Weighted clusters for the spin-1 bilinear-biquadratic model on the hyperhoneycomb lattice, J = (0.8, 1), b = 1.5

Spins 1 sit on the infinite hyperhoneycomb lattice (the three-coordinated net (10,3)-b). Its 3D cell has four sites (A1 to A4), and A2(0,1,0) is A2 shifted by (0,1,0) cells. Each cell's six bonds form two symmetry classes:
class 1, J₁ = 0.8: A1–A4, A2–A3 (making dimers)
class 2, J₂ = 1: A1–A2, A1–A2(0,1,0), A3–A4(0,0,−1), A3–A4(1,0,−1) (making chains)
H = Σ J [Sᵢ·Sⱼ + b (Sᵢ·Sⱼ)²] counts each bond once, with b = 1.5 and ħ = 1. Bound the ground-state energy per site, e.

Bounds are rounded outwards (lower ones down, upper ones up). Unless stated otherwise, gaps and percentages come from the printed numbers.

Let c₁, c₂ be the means of ⟨S·S⟩ over each class and q₁, q₂ those of ⟨(S·S)²⟩ over each class. Then e = 0.4 c₁ + c₂ + 0.6 q₁ + 1.5 q₂. One bond has S·S = −2, −1, 1 at total spin 0, 1, 2, with levels 3.2, 0.4, 2 in class 1; 4, 0.5, 2.5 in class 2. Term by term, e ≥ (1/2) × 0.4 + 0.5 = 0.7000.

Any state bounds e from above. These repeat a unit along the given cell vectors, perhaps with commuting or disjoint gates on top, so that interval arithmetic can evaluate them on the infinite lattice.
optimized unit | repeated by | e ≤
four unentangled spins | (1,0,0) (0,1,0) (0,0,1) | 2.1 + 10⁻⁶
two 10-site clusters | (2,1,0) (1,1,−1) (1,−2,0) | 1.6530
two 10-site clusters joined by four 3-site and four 2-site gates | (2,1,0) (1,1,−1) (1,−2,0) | 1.5891

For Anderson's cluster bound, spread one cell's total couplings, 1.6 for c₁, 4 for c₂, 2.4 for q₁ and 6 for q₂, over the matching terms in a cluster, to make an operator W. Averaged over its symmetry copies, ⟨W⟩ = 4e in the ground state, so e ≥ λ/4 for its lowest eigenvalue λ. The weights can be tuned, and other terms added with weights that cancel over equivalent places, since neither changes that average. These are six of 27 clusters tried with tuned weights, each the best trade-off of bound and simplicity in its size range, except III, picked as a weaker contrast:
I, A1 with its three neighbours: A1, A4, A2, A2(0,1,0)
II, a class-2 bond with three of its four neighbours: A1, A2, A3, A4, A1(0,−1,0)
III, a class-1 bond with its four neighbours: A1, A4, A2, A2(0,1,0), A3(0,0,1), A3(−1,0,1)
IV, a class-2 bond with its four neighbours and one further site: A1, A2, A3, A4, A1(0,−1,0), A2(0,1,0), A3(0,1,0)
V, A1 with its three neighbours and four further sites: A1, A4, A2, A2(0,1,0), A3, A3(0,1,0), A1(0,1,0), A1(0,−1,0)
VI, A1 with its three neighbours and six further sites: A1, A4, A2, A2(0,1,0), A3, A3(0,1,0), A3(0,0,1), A3(−1,0,1), A1(0,1,0), A1(0,−1,0)

The table has certified lower bounds on e, with the number of free weights in brackets. The gap is from a row's best bound to the best trial state's energy, relative to 1.2109, that state's depth below the infinite-temperature energy 2.8.
cluster | sites | bonds by class | equal weights | tuned weights | added pair terms | added four-site terms | gap | seconds
I | 4 | 1+2 | 1.1644 | none free | none free | none free | 35% | <0.1
II | 5 | 2+2 | 1.1479 | 1.1886 (4) | 1.1940 (8) | 1.1948 (9) | 33% | 0.1
III | 6 | 1+4 | 1.1644 | none free | none free | none free | 35% | 0.1
IV | 7 | 3+3 | 1.1909 | 1.2781 (8) | 1.3150 (24) | 1.3209 (62) | 22% | 2
V | 8 | 3+4 | 1.2327 | 1.3194 (4) | 1.3432 (12) | 1.3446 (30) | 20% | 2
VI | 10 | 3+6 | 1.2110 | 1.3392 (6) | 1.3670 (18) | not run | 18% | 13
On VI, tuned weights close 34% of the gap from 1.2110 and added pair terms 7.4%. The 5 sites of II beat the 6 of III by 0.0304.

Number the sites of VI from 1 to 10. Each row's terms share its weight evenly.
for | terms | equal weight | mean in a ground state of that W | tuned weight
c₁ | 1–2 | 8/15 | −0.202 | 0.9
c₁ | 3–5, 4–6 | 16/15 | −0.617 | 0.7
c₂ | 1–3, 1–4 | 4/3 | −0.459 | 2.8
c₂ | 2–7, 2–8 | 4/3 | −0.932 | 0.3
c₂ | 3–10, 4–9 | 4/3 | −0.970 | 0.9
q₁ | 1–2 | 0.8 | 1.143 | 1.2
q₁ | 3–5, 4–6 | 1.6 | 1.051 | 1.2
q₂ | 1–3, 1–4 | 2 | 1.074 | 3.9
q₂ | 2–7, 2–8 | 2 | 1.006 | 0.9
q₂ | 3–10, 4–9 | 2 | 1.002 | 1.2
Equal weights let c₂ be −0.970 on 3–10 but −0.459 on the equivalent 1–3. Tuning gives these two terms the weights 0.45 and 1.4, and both means become −0.676 in a mixture of the tuned W's lowest states. For total Sᶻ = 0, 1, 2, 3, 4, W's lowest levels are 5.3563, 5.3563, 5.4112, 5.4535, 5.5712, and no other sector goes below the least of them. With these rounded weights, interval Cholesky factorization proves W ≥ 5.3562, so e ≥ 1.3390. The table's 1.3392 comes from a separate certificate, with the weights tuned to seven decimals.

That optimum still tells apart operators that the lattice makes equivalent. Added terms equalize the sets (a), (b) and (c) in turn, each the best of up to four tried, using eight of the twelve further free weights.
set | added terms | mean just before its turn | weight
(a) | S·S on 1–5, 1–6 | 0.001 | 0.029
(a) | S·S on 1–7, 1–8 | 0.030 | 0.242
(a) | S·S on 2–3, 2–4 | −0.085 | −0.126
(a) | S·S on 5–10, 6–9 | −0.461 | −0.145
(b) | (S·S)² on 1–5, 1–6 | 1.410 | −0.035
(b) | (S·S)² on 1–7, 1–8 | 1.458 | 0.257
(b) | (S·S)² on 2–3, 2–4 | 1.343 | −0.082
(b) | (S·S)² on 5–10, 6–9 | 1.194 | −0.14
(c) | S·S on 1–9, 1–10 | −0.131 | 0.072
(c) | S·S on 3–4 | −0.175 | −0.04
(c) | S·S on 7–8 | −0.543 | −0.032
The ten earlier weights are now 0.854, 0.746, 2.574, 0.436, 0.99, 1.322, 1.078, 3.847, 0.74, 1.413. With this rounding, W ≥ 5.4592, so e ≥ 1.3648, a gain of 0.0258. With unrounded weights, the three steps bring 66%, 29% and 5% of the gain. The table's 1.3670 comes from a separate certificate, with all 18 free weights tuned to seven decimals.

The best lower bound is the table's entry for VI with added pair terms, whose certificate isn't printed. So 1.3670 ≤ e ≤ 1.5891, which is 0.5109 to 0.7330 below the unentangled state's 2.1. Diagonalizing 12 sites with periods (1,2,0) (1,1,−1) (1,−1,0) gives an uncertified 1.4158.
uncertified mean | optimum of cluster VI | best trial state | difference × coefficient in e
c₁ | −0.4610 | −0.1724 | 0.1154
c₂ | −0.6398 | −0.5941 | 0.0457
q₁ | 1.0677 | 1.1616 | 0.0563
q₂ | 1.0338 | 1.0368 | 0.0045
The last column adds up to 0.2219, which differs from cluster VI's gap of 0.2221 owing to rounding.

Retuning cluster V, without added terms, at other values of b gives these bounds, beside its uncertified means:
b | e ≥ | c₁ | c₂ | q₁ | q₂
0 | −1.8134 | −1.22 | −1.33 | 2.24 | 2.38
0.5 | −0.2943 | −0.94 | −1.06 | 1.65 | 1.63
1 | 0.5820 | −0.65 | −0.70 | 1.12 | 1.10
2 | 2.0363 | −0.52 | −0.60 | 1.02 | 1.02
2.5 | 2.7465 | −0.51 | −0.59 | 1.02 | 1.01
3.5 | 4.1584 | −0.50 | −0.57 | 1.01 | 1.01
Used as a trial state at another b, the original ground state has energy e + (0.4 q₁ + q₂)(b − 1.5), which can't be below that row's bound. Since e ≤ 1.5891, b = 0.5 gives 0.4 q₁ + q₂ ≤ (−0.2943 − 1.5891)/(−1) ≤ 1.884.